Moment hierarchy for the spin-1/2 Heisenberg model on the line graph of the dice lattice, J = (1, 1, 1, 1)

Spins 1/2 sit on the infinite line graph of the dice lattice (a site on each of its bonds, with two sites joined if those bonds meet). Its 2D cell has six sites (A1 to A6), and A4(−1,1) is A4 shifted by (−1,1) cells. Each cell's 21 bonds form four symmetry classes:
class 1, J₁ = 1: A1–A4(−1,1), A1–A5(0,1), A2–A3(−1,1), A2–A6(−1,0), A3–A6(0,−1), A4–A5(1,0) (making triangles)
class 2, J₂ = 1: A1–A2, A1–A6, A2–A5, A3–A4, A3–A5, A4–A6 (making hexagons)
class 3, J₃ = 1: A1–A4, A1–A5, A2–A3, A2–A6, A3–A6, A4–A5 (making triangles)
class 4, J₄ = 1: A1–A3, A2–A4, A5–A6 (making dimers)
H = Σ J Sᵢ·Sⱼ counts each bond once, with ħ = 1. Bound the ground-state energy per site, e.

Bounds and proved ranges are rounded outwards (lower ends down, upper ends up), and a tiny safety margin can shift even round values. Gaps and percentages come from the printed numbers.

Let c₁, c₂, c₃, c₄ be the means of ⟨S·S⟩ over each class. Then e = c₁ + c₂ + c₃ + 0.5 c₄. Adding angular momenta shows 3c₁ ≥ −3/4 on a triangle (A1, A5(0,1), A4(−1,1)) and 4c₂ + 4c₃ + 2c₄ ≥ −3/2 on a 5-site simplex (A1, A3, A4, A5, A6). Multiplying by 1/3 and 0.25 and summing gives e ≥ −0.6250.

Any state bounds e from above. These repeat a unit along the given cell vectors, perhaps with commuting or disjoint gates on top, so that interval arithmetic can evaluate them on the infinite lattice.
optimized unit | repeated by | e ≤
six unentangled spins | (1,0) (0,1) | −0.25 + 10⁻⁶
six spins with 21 commuting gates exp(−iθSᶻSᶻ), one a bond, in local axes | (1,0) (0,1) | −0.4111
two 12-site clusters | (2,−2) (1,1) | −0.4215
two 12-site clusters joined by eight 3-site gates | (2,−2) (1,1) | −0.4597

The matrix ⟨P†Q⟩ over any list of operators is positive semidefinite in every state. A ground state averaged over symmetries keeps its energy, so entries can be equated under translations and 12 point operations, and many vanish or coincide by spin symmetries and time reversal. Optimizing over the remaining entries, or moments, is a semidefinite program, whose dual certificate is verified in interval arithmetic. The list is centred on A1, with 1 included, and reach is the sum of an operator's sites' distances from the centre, in bonds. For example, with A1, A5(0,1), A2 as sites 0 to 2, the matrix's real part, summed over components, includes
P \ Q | S₀ | S₁ | S₂ | iS₀×S₁ | iS₀×S₂
S₀ | 3/4 | c₁ | c₂ | −c₁ | −c₂
S₁ | c₁ | 3/4 | ⟨S₁·S₂⟩ | c₁ | 0
S₂ | c₂ | ⟨S₁·S₂⟩ | 3/4 | 0 | c₂
iS₀×S₁ | −c₁ | c₁ | 0 | 3/8 − (1/2)c₁ | (1/2)⟨S₁·S₂⟩
iS₀×S₂ | −c₂ | 0 | c₂ | (1/2)⟨S₁·S₂⟩ | 3/8 − (1/2)c₂

rung | operators added (how many) | moments | e ≥ | relative gap to −0.4597 | uncertified c₁, c₂, c₃, c₄ | seconds
1 | Sᵢ to reach 1 (8) | 9 | −0.7501 | 63% | −0.38, −0.15, −0.15, −0.15 | <0.1
2 | Sᵢ to reach 3 (53) | 61 | −0.7501 | 63% | −0.38, −0.15, −0.15, −0.15 | <0.1
3 | Sᵢ·Sⱼ on bonds to reach 3 (38) | 187 | −0.6047 | 32% | −0.25, −0.20, −0.11, −0.08 | 0.1
4 | Sᵢ×Sⱼ on bonds to reach 3 (38) | 418 | −0.5675 | 23% | −0.25, −0.14, −0.12, −0.12 | 0.3
5 | rank-2 SᵢSⱼ on bonds to reach 3 (38) | 418 | −0.5675 | 23% | −0.25, −0.14, −0.12, −0.12 | 0.3
6 | products of spins two steps apart to reach 2 (84) | 918 | −0.5496 | 20% | −0.23, −0.09, −0.15, −0.16 | 1
7 | three-spin products to reach 2 (84) | 1295 | −0.5332 | 16% | −0.21, −0.17, −0.10, −0.11 | 3
8 | Sᵢ·Sⱼ on bonds to reach 4 (68); products of spins two steps apart to reach 3 (264); three-spin products to reach 3 (204) | 4378 | −0.5184 | 13% | −0.21, −0.18, −0.08, −0.08 | 43
Rank 2 is the symmetric traceless part of the tensor product, and pairs two steps apart get all three products. Three-spin products live on connected triples, as Sᵢ(Sⱼ·Sₖ) and Sᵢ·(Sⱼ×Sₖ). The levels of a triangle require 3c₁ ≥ −0.75, but rungs 1 and 2 have −1.14 and −1.14. Rung 3 has −0.75.

Starting from rung 7's −0.5332, each group of operators is either dropped or extended by one shell, and the extensions' gains were used to choose rung 8:
operators | e ≥ if dropped | next reach (how many) | moments | e ≥ if extended
Sᵢ | −0.5477 | 4 (89) | 2106 | −0.5332
Sᵢ·Sⱼ on bonds | −0.5334 | 4 (68) | 1554 | −0.5332
Sᵢ×Sⱼ on bonds | −0.5485 | 4 (68) | 1813 | −0.5330
rank-2 SᵢSⱼ on bonds | −0.5332 | 4 (68) | 2072 | −0.5332
products of spins two steps apart | −0.5361 | 3 (264) | 2943 | −0.5325
three-spin products | −0.5496 | 3 (204) | 2473 | −0.5196
Dropping three-spin products costs most, 0.0164 or 22% of that rung's gap. Of the extensions that were run, that of three-spin products gains most, 0.0136 or 19% of that rung's gap. Adding Sᵢ·Sⱼ on bonds gained 0.1454 at first, but only 0.0002 of that is lost by dropping them now.

Rung 8 raises the −0.6250 worked out above to −0.5184, with a separate certificate that isn't printed. So −0.5184 ≤ e ≤ −0.4597, which is 0.2097 to 0.2684 below the unentangled state's −0.25. Diagonalizing 18 sites with periods (1,1) (1,−2) gives an uncertified −0.5203, which the lower bound rules out for the infinite lattice. Minimizing and maximizing a mean under rung 7 and e ≤ −0.4597 bounds it too.
symmetry-averaged mean | rung 8, uncertified | best trial state | proved range
c₁ | −0.215 | −0.174 | −0.251 to −0.092
c₂ | −0.182 | −0.173 | −0.453 to 0.139
c₃ | −0.081 | −0.007 | not run
c₄ | −0.082 | −0.210 | ≥ −0.695
S·S on A1–A3(0,1) (2 steps) | 0.053 | not run | −0.283 to 0.233
S·S on A1–A2(1,0) (2 steps) | 0.037 | not run | −0.186 to 0.151
S·S on A1–A1(1,0) (3 steps) | −0.011 | not run | ≥ −0.477
S·S on A1–A3(1,0) (3 steps) | −0.001 | not run | not run
S·S on A1–A3(1,1) (4 steps) | 0.060 | not run | not run

At other values of J₂, rung 7 and a state with commuting gates, its repeating unit and angles chosen afresh for each row, give these bounds, beside the rung's uncertified means:
J₂ | e ≥ | e ≤ | relative gap | c₁ | c₂ | c₃ | c₄ | S·S on A1–A3(0,1)
0.25 | −0.5963 | −0.4824 | 24% | −0.20 | 0.12 | −0.20 | −0.45 | −0.06
0.5 | −0.5687 | −0.4552 | 25% | −0.21 | 0.10 | −0.20 | −0.42 | −0.04
0.75 | −0.5452 | −0.4290 | 27% | −0.21 | 0.08 | −0.21 | −0.38 | −0.02
1.25 | −0.6154 | −0.4960 | 24% | −0.20 | −0.37 | 0.11 | −0.13 | 0.10
1.5 | −0.7132 | −0.5882 | 21% | −0.18 | −0.41 | 0.16 | −0.16 | 0.11
2 | −0.9234 | −0.7810 | 18% | −0.15 | −0.43 | 0.19 | −0.19 | 0.10